Sums of squares for a spin-½ chain of period two with YIY, XZX, XX and ZX terms

Each cell n ∈ ℤ has two spins ½, with Pauli matrices (Xₙ, Yₙ, Zₙ) and (X′ₙ, Y′ₙ, Z′ₙ), and

H = Σₙ [Y′ₙY′ₙ₊₁ − 0.5 XₙZ′ₙXₙ₊₁ + XₙX′ₙ − ZₙX′ₙ].

Bound the ground-state energy per cell, e, by writing H as a constant plus squares.

Bounds are rounded outwards (lower ones down, upper ones up), but values after ≈ are rounded to the nearest. Gaps come from the printed numbers.

Term by term, e ≥ −3.5. Anticommuting terms do better: (Y′₁Y′₂ + X₁X′₁ − Z₁X′₁)² = 3, which leaves −0.5X₁Z′₁X₂, so e ≥ −√3 − 0.5 ≥ −2.233.

A square A†A has a nonnegative mean, and a Pauli string's lies in [−1, 1]. Write ≃ for equality once summed over translates.
A = 5X₁X′₁ − 2X₂X′₂ + 3Z₂X′₂ − 3iY′₁X′₂ has A†A = 47 + 30X₁Z′₁X′₂ − 20X₁X′₁X₂X′₂ + 30X₁X′₁Z₂X′₂.
B = 12 + 2X₁X′₁ + 4X₂X′₂ − 6Z₂X′₂ + 6Y′₁Y′₂ − 3X₁Z′₁X₂ has B†B = 245 + 48X₁X′₁ + 96X₂X′₂ − 144Z₂X′₂ + 144Y′₁Y′₂ − 72X₁Z′₁X₂ − 24X₁Z′₁X′₂ + 16X₁X′₁X₂X′₂ − 24X₁X′₁Z₂X′₂ ≃ 245 + 144X₁X′₁ − 144Z₁X′₁ + 144Y′₁Y′₂ − 72X₁Z′₁X₂ − 24X₁Z′₁X′₂ + 16X₁X′₁X₂X′₂ − 24X₁X′₁Z₂X′₂.
The summand of H is then ≃ (1/180) A†A + (1/144) B†B − 157/80, so e ≥ −157/80 ≈ −1.9625.

Matrix-product states of bond dimension χ give e ≤ −1.744 (χ = 2), −1.780 (χ = 4), −1.783 (χ = 8) and −1.784 (χ = 16 to 32). From its unrounded means, the best has ⟨A†A⟩ = 11.5 and ⟨B†B⟩ = 16.4. With their weights these contribute 0.064 + 0.114 = 0.178, which up to rounding is its excess over −157/80. The best product state found has −1.518, which puts the correlation energy at about 0.266. Gaps to −1.784 below are fractions of that.

A semidefinite program finds the best squares built from all strings, of limited length, in a window of sites (ordered 1, 1′, 2, …), with leftover terms of H bounded by their size:

most factors | most sites spanned | window | strings | e ≥ | gap | time
1 | 1 | 4 | 13 | −2.915 | 425% | 0.01 s
1 | 1 | 12 | 37 | −2.915 | 425% | 0.02 s
2 | 2 | 4 | 40 | −1.965 | 68% | 0.02 s
2 | 2 | 10 | 112 | −1.916 | 50% | 0.1 s
2 | 3 | 6 | 100 | −1.891 | 40% | 0.09 s
3 | 3 | 4 | 112 | −1.961 | 67% | 0.05 s
3 | 3 | 6 | 208 | −1.840 | 21% | 0.6 s
2 | 3 | 10 | 184 | −1.876 | 35% | 0.8 s
3 | 3 | 8 | 304 | −1.824 | 15% | 8 s
3 | 4 | 6 | 397 | −1.835 | 19% | 4 s

So −1.824 ≤ e ≤ −1.784. The lower bound comes from the row (3, 3, 8), by a separate certificate that is not printed. The row (2, 3, 6) falls from −1.891 to −1.904 when the squares may not use XₙY′ₙ anywhere, −1.904 without Y′ₙ, −1.899 without Y′ₙX′ₙ₊₁, −1.898 without Y′ₙZₙ₊₁, −1.895 without Z′ₙ, −1.894 without XₙX′ₙ, −1.894 without Y′ₙXₙ₊₁ and −1.894 without the identity. Other strings, which it uses no more than these, were not tested.

uncertified mean | best row's optimum | trial state
Y′ₙY′ₙ₊₁ | −0.404 | −0.334
XₙZ′ₙXₙ₊₁ | 0.480 | 0.461
XₙX′ₙ | −0.577 | −0.606
ZₙX′ₙ | 0.602 | 0.615
XₙZ′ₙX′ₙ₊₁ | −0.475 | −0.465
XₙX′ₙXₙ₊₁X′ₙ₊₁ | 0.362 | 0.386
XₙX′ₙZₙ₊₁X′ₙ₊₁ | −0.457 | −0.461